Two-sided Dirac bounds for a muon bound to a uniformly charged Ni nucleus

In the continuum in three dimensions (ħ = c = 1, unit mass), the radial Dirac equations are G′ + κG/r = (1 + E − V)F and F′ − κF/r = (1 − E + V)G, with V = −0.204(3 − r²/6.76)/5.2 for r < 2.6 and −0.204/r beyond. This models a fixed nucleus with Z = 28, with rounded parameters and no other forces, and mc² is taken as 105.7 MeV. Bound the lowest level above −1 for κ = −3 (3d5/2) and κ = 2 (3d3/2). Errors are relative to the binding energy 1 − E.

Bounds are rounded outwards (lower ones down, upper ones up). Errors come from the printed numbers.

Eliminating F shows that Q = ∫[(G′ + κG/r)²/(1 + E − V) + (1 − E + V)G²] dr vanishes on an eigenfunction. Its denominator is positive for E > −1, as V ≤ 0. Completing the square with any guess y(r) for −F/G gives Q ≥ ∫(1 + y²)(L − E)G² dr, where L = V + (1 − y² + y′ − 2κy/r)/(1 + y²). So E ≥ inf L. Since Q falls as E rises, any G with Q < 0 at a trial energy under 1 puts a level below it (Talman's minimax). Averages are taken in G². From a simple start, and with coefficients from convex optimization, each step adds the term that does best and can be rounded and proved in interval arithmetic, with near ties going to the shorter formula. A few of the others, picked by rank, are compared with it, using unrounded and uncertified optima. The tables give L at a few radii, the lower bound's error, and the time to round and prove it. Errors are measured from the middle of a validated node count's interval.

Take κ = −3 (3d5/2). As V ≥ −0.204/r, E ≥ √(1 − (0.204/3)²) ≥ 0.99768532113 (0.000022%).
1. With y = 0.0340394 − 0.000000005r/(5 + r), y′ + 6y/r = 0.2042364/r − 0.000000005(35 + 6r)/(5 + r)² and L ≥ 0.99768532111, tightest at r ≈ 61.
A node count gives 0.9976853216 < E < 0.9976853217.
step | L(20) | L(32) | L(49) | L(71) | L(100) | error | time
1 | 0.99768532123 | 0.99768532114 | 0.99768532112 | 0.99768532112 | 0.99768532112 | 0.000023% | 0.1 s
G = r³ e^(−0.068r) has ⟨V⟩ ≈ −0.00462399953 and ⟨0.068²/(1.99768534 − V)⟩ ≈ 0.00230933594, whose sum is below −0.00231466, so E ≤ 0.99768534 (0.00079%). The Schrödinger equation gives about 0.99768800, rest mass included, which these bounds exclude even without the node count.

Take κ = 2 (3d3/2).
1. With y = −2.363/r + 0.032, y′ − 4y/r = 11.815/r² − 0.128/r and L ≥ 0.997614, tightest at r ≈ 43.
2. Adding r/(25 + r²) removes 99% of the error. That gain would be 98% as large with 1/(2 + r). With y = −2.34/r + 0.03398 − 0.1509r/(25 + r²), y′ − 4y/r = 11.7/r² − 0.13592/r + 0.7545(15 + r²)/(25 + r²)² and L ≥ 0.99767899, tightest at r ≈ 51.
3. Adding r/√(400 + r²) removes 75% of the error. That gain would be 97% as large with r/(2 + r). With y = −2.36/r + 0.03542 − 0.14079r/(25 + r²) − 0.00134r/√(400 + r²), y′ − 4y/r = 11.8/r² − 0.14168/r + 0.70395(15 + r²)/(25 + r²)² + 0.00536(300 + r²)/(400 + r²)^(3/2) and L ≥ 0.9976797, tightest at r ≈ 16 and 46.
A node count gives 0.9976799386 < E < 0.9976799387.
step | L(20) | L(32) | L(49) | L(71) | L(100) | error | time
1 | 0.998033 | 0.997654 | 0.997618 | 0.997664 | 0.997721 | 2.8% | 0.1 s
2 | 0.99767987 | 0.99768010 | 0.99767901 | 0.99767961 | 0.99768131 | 0.041% | 0.2 s
3 | 0.99768005 | 0.99767983 | 0.99767970 | 0.99767974 | 0.99767975 | 0.010% | 0.4 s
G = r³ e^(−0.068r) has ⟨V⟩ ≈ −0.0046239995 and ⟨(5/r − 0.068)²/(1.99768004 − V)⟩ ≈ 0.0023040344, whose sum is below −0.00231996, so E ≤ 0.99768004 (0.0044%). G = r^2.99 e^(−0.0682r) has ⟨V⟩ ≈ −0.00465310985 and ⟨(4.99/r − 0.0682)²/(1.99767995 − V)⟩ ≈ 0.00233305393, whose sum is below −0.00232005, so E ≤ 0.99767995 (0.00049%).

Without the node counts, the best bounds above put E(2) − E(−3) between −0.000597 and −0.000567 MeV, which fixes the sign of this spin–orbit splitting.